Choosing moments to bound the energy of a six-site cluster with nine bonds in the extended Hubbard model

The six sites have one orbital each, and the nine bonds are 1–2–3–4, 5–6, 1–3, 1–4, 2–4, 2–5 and 3–5. The Hamiltonian is H = −t Σ hᵢⱼ + U Σ nᵢ↑nᵢ↓ + V Σ (nᵢ − 1)(nⱼ − 1), where hᵢⱼ = Σσ (c†ᵢσ cⱼσ + h.c.) hops along a bond. Here t = 1, U = 2 and V = 0.5 on the bonds, so energies are in units of t.

E₀ is the lowest energy of this finite lattice model with four electrons. Which of 10 families of constraints raise a lower bound on it most?

Bounds are rounded outwards (lower ones down, upper ones up). Unless stated otherwise, gaps and percentages come from the printed numbers.

The one-electron levels are −3.354, −1, 0.476, 1 (twice) and 1.877, so four free electrons close a shell below a gap of 1.476, at a total of −8.71. With the interaction, the best determinant found gives E₀ ≤ −7.29427, and a numerical eigenvector of spin 0 over 225 determinants gives E₀ ≤ −7.44468. Their difference, 0.15041, serves as the correlation energy.

A ground state makes the matrix ⟨A†B⟩ positive semidefinite for A, B in any list of operators, and has ⟨A†(Σnᵢ − 4)⟩ = 0, so the least ⟨H⟩ under these conditions is a lower bound. The first list has 1, cᵢσ, nᵢ, nᵢ↑nᵢ↓, cᵢ↑cᵢ↓, the spins Sᵢ and their adjoints. Averaging over spin rotations and the four permutations of the sites that preserve H leaves 62 unknown moments, and the bound is −8.50751. No state has the optimal moments found. They make site 6 empty, single and double with probabilities p₀ = 0.234, p₁ = 0.766 and p₂ = 0.000, for which Cauchy–Schwarz limits |⟨h₅₆⟩| to √(8p₁)(√p₀ + √p₂) = 1.20, yet they have 1.60.

At site 1 the equations of motion are
  [c₁↑, H] = −c₂↑ − c₃↑ − c₄↑ + 2n₁↓c₁↑ + φc₁↑,
  [n₁↓c₁↑, H] = 2n₁↓c₁↑ + φn₁↓c₁↑ − (n₁↓c₂↑ − S⁻₁c₂↓ + c†₂↓c₁↑c₁↓) − (n₁↓c₃↑ − S⁻₁c₃↓ + c†₃↓c₁↑c₁↓) − (n₁↓c₄↑ − S⁻₁c₄↓ + c†₄↓c₁↑c₁↓),
where φ = 0.5(n₂ − 1) + 0.5(n₃ − 1) + 0.5(n₄ − 1) is the potential of the other sites.
They suggest some of these 10 candidates, each taken together with adjoints, spin-rotated images and i ↔ j:
- Hubbard operators: nᵢ↓cᵢ↑ on the 6 sites
- hops: Σσ c†ᵢσ cⱼσ on the 9 bonds
- spin-flip hops: c†ᵢ↑cⱼ↓ on the 9 bonds
- spin-dressed electrons: Sᶻᵢcⱼ↑ + S⁻ᵢcⱼ↓ on the 9 bonds
- pair-dressed holes: c†ⱼ↓cᵢ↑cᵢ↓ on the 9 bonds
- spin-dressed Hubbard operators: Sᶻᵢ(nⱼ↓ − ½)cⱼ↑ + S⁻ᵢ(nⱼ↑ − ½)cⱼ↓ on the 9 bonds
- distant charge dressings: nᵢcₖ↑ on the 4 pairs i, k two bonds apart
- distant pairs: cᵢσ cₖσ′ on the 4 pairs i, k two bonds apart
- three-site operators: the spin-½ parts of c†cc, one factor per site, on the 11 connected triples
- stationarity conditions: ⟨[H, A†B]⟩ = 0, true of any eigenstate, for A and B of the form cᵢ↑ or nᵢ↓cᵢ↑

Each round tries every candidate left. The table gives the share of the remaining gap that it closes, and the best is kept. A row ends when its family is kept. We stop after six rounds. Figures for sets whose bounds aren't printed use unrounded values.

candidate | round 1 | round 2 | round 3 | round 4 | round 5 | round 6
Hubbard operators | 52% | 22% | 17% | 38% | 46%
hops | 40% | 44%
spin-flip hops | 27% | 7% | 76% | 21% | 0.3% | 0%
spin-dressed electrons | 0% | 21% | 83%
pair-dressed holes | 57%
spin-dressed Hubbard operators | 0% | 6% | 37% | 29% | 19% | 13%
distant charge dressings | 15% | 41% | 30% | 21% | 35% | 78%
distant pairs | 0% | 0% | 20% | 5% | 1% | 0%
three-site operators | 12% | 26% | 70% | 80%
stationarity conditions | 0% | 0% | 0.1% | 2% | 4% | 2%

round | added | moments | largest block | seconds for the kept set | E₀ ≥ | gap/correlation energy
1 | pair-dressed holes | 131 | 12 | 0.08 | −7.90550 | 306%
2 | hops | 167 | 16 | 0.06 | −7.70081 | 170%
3 | spin-dressed electrons | 262 | 20 | 0.09 | −7.48917 | 30%
4 | three-site operators | 598 | 41 | 0.8 | −7.45363 | 6.0%
5 | Hubbard operators | 649 | 45 | 1.0 | −7.44951 | 3.2%
6 | distant charge dressings | 738 | 49 | 1.2 | −7.44574 | 0.70%

The spin-flip hops work together with the hops: they raise the bound by 0.032 in round 2, but by 0.195 in round 3. Once the spin-dressed electrons are in, the gain from spin-flip hops falls from 0.195 to 0.009. Leaving one family out of the final set multiplies its gap by 2.2 (pair-dressed holes), 1.05 (hops), 16 (spin-dressed electrons), 11 (three-site operators), 5.5 (Hubbard operators) and 4.6 (distant charge dressings).

Here are some uncertified moments of the optima found, beside the symmetry-averaged trial state's. Some spin correlations are left out.

moment | round 1 | round 2 | round 6 | trial state
⟨n₁⟩ | 0.629 | 0.630 | 0.624 | 0.624
⟨n₂⟩ | 0.558 | 0.558 | 0.529 | 0.529
⟨n₅⟩ | 0.976 | 0.985 | 1.032 | 1.033
⟨n₆⟩ | 0.650 | 0.639 | 0.662 | 0.662
⟨n₁↑n₁↓⟩ | 0.060 | 0.059 | 0.071 | 0.071
⟨n₂↑n₂↓⟩ | 0.048 | 0.051 | 0.055 | 0.056
⟨n₅↑n₅↓⟩ | 0.170 | 0.169 | 0.227 | 0.227
⟨n₆↑n₆↓⟩ | 0.042 | 0.041 | 0.055 | 0.055
⟨h₁₂⟩ | 0.796 | 0.789 | 0.804 | 0.804
⟨h₁₄⟩ | 1.187 | 1.199 | 1.226 | 1.227
⟨h₂₃⟩ | 1.043 | 1.056 | 1.049 | 1.049
⟨h₂₅⟩ | 0.791 | 0.792 | 0.756 | 0.756
⟨h₅₆⟩ | 1.480 | 1.470 | 1.528 | 1.528
⟨S₁·S₂⟩ | – | – | −0.065 | −0.065
⟨S₁·S₄⟩ | – | – | −0.169 | −0.169
⟨S₂·S₃⟩ | – | – | −0.119 | −0.118
⟨S₂·S₅⟩ | – | – | −0.060 | −0.060
⟨S₅·S₆⟩ | – | – | −0.297 | −0.297

With the multipliers checked in interval arithmetic, the families kept give −7.44574 ≤ E₀ ≤ −7.44468. For other values of V, here is the bracket with the first list and Hubbard operators, and the share of it that one more family closes.

V | 0 | 0.25 | 1 | 2
E₀ ≤ | −7.546 | −7.475 | −7.523 | −8.249
E₀ ≥ | −7.647 | −7.767 | −8.511 | −10.305
hops | 0% | 38% | 50% | 52%
spin-flip hops | 0% | 21% | 29% | 26%
spin-dressed electrons | 76% | 21% | 3% | 8%
pair-dressed holes | 26% | 28% | 34% | 36%
spin-dressed Hubbard operators | 42% | 8% | 1% | 3%
distant charge dressings | 23% | 64% | 70% | 65%
distant pairs | 0% | 0% | 0% | 0%
three-site operators | 34% | 40% | 40% | 49%
stationarity conditions | 3% | 0% | 0% | 0%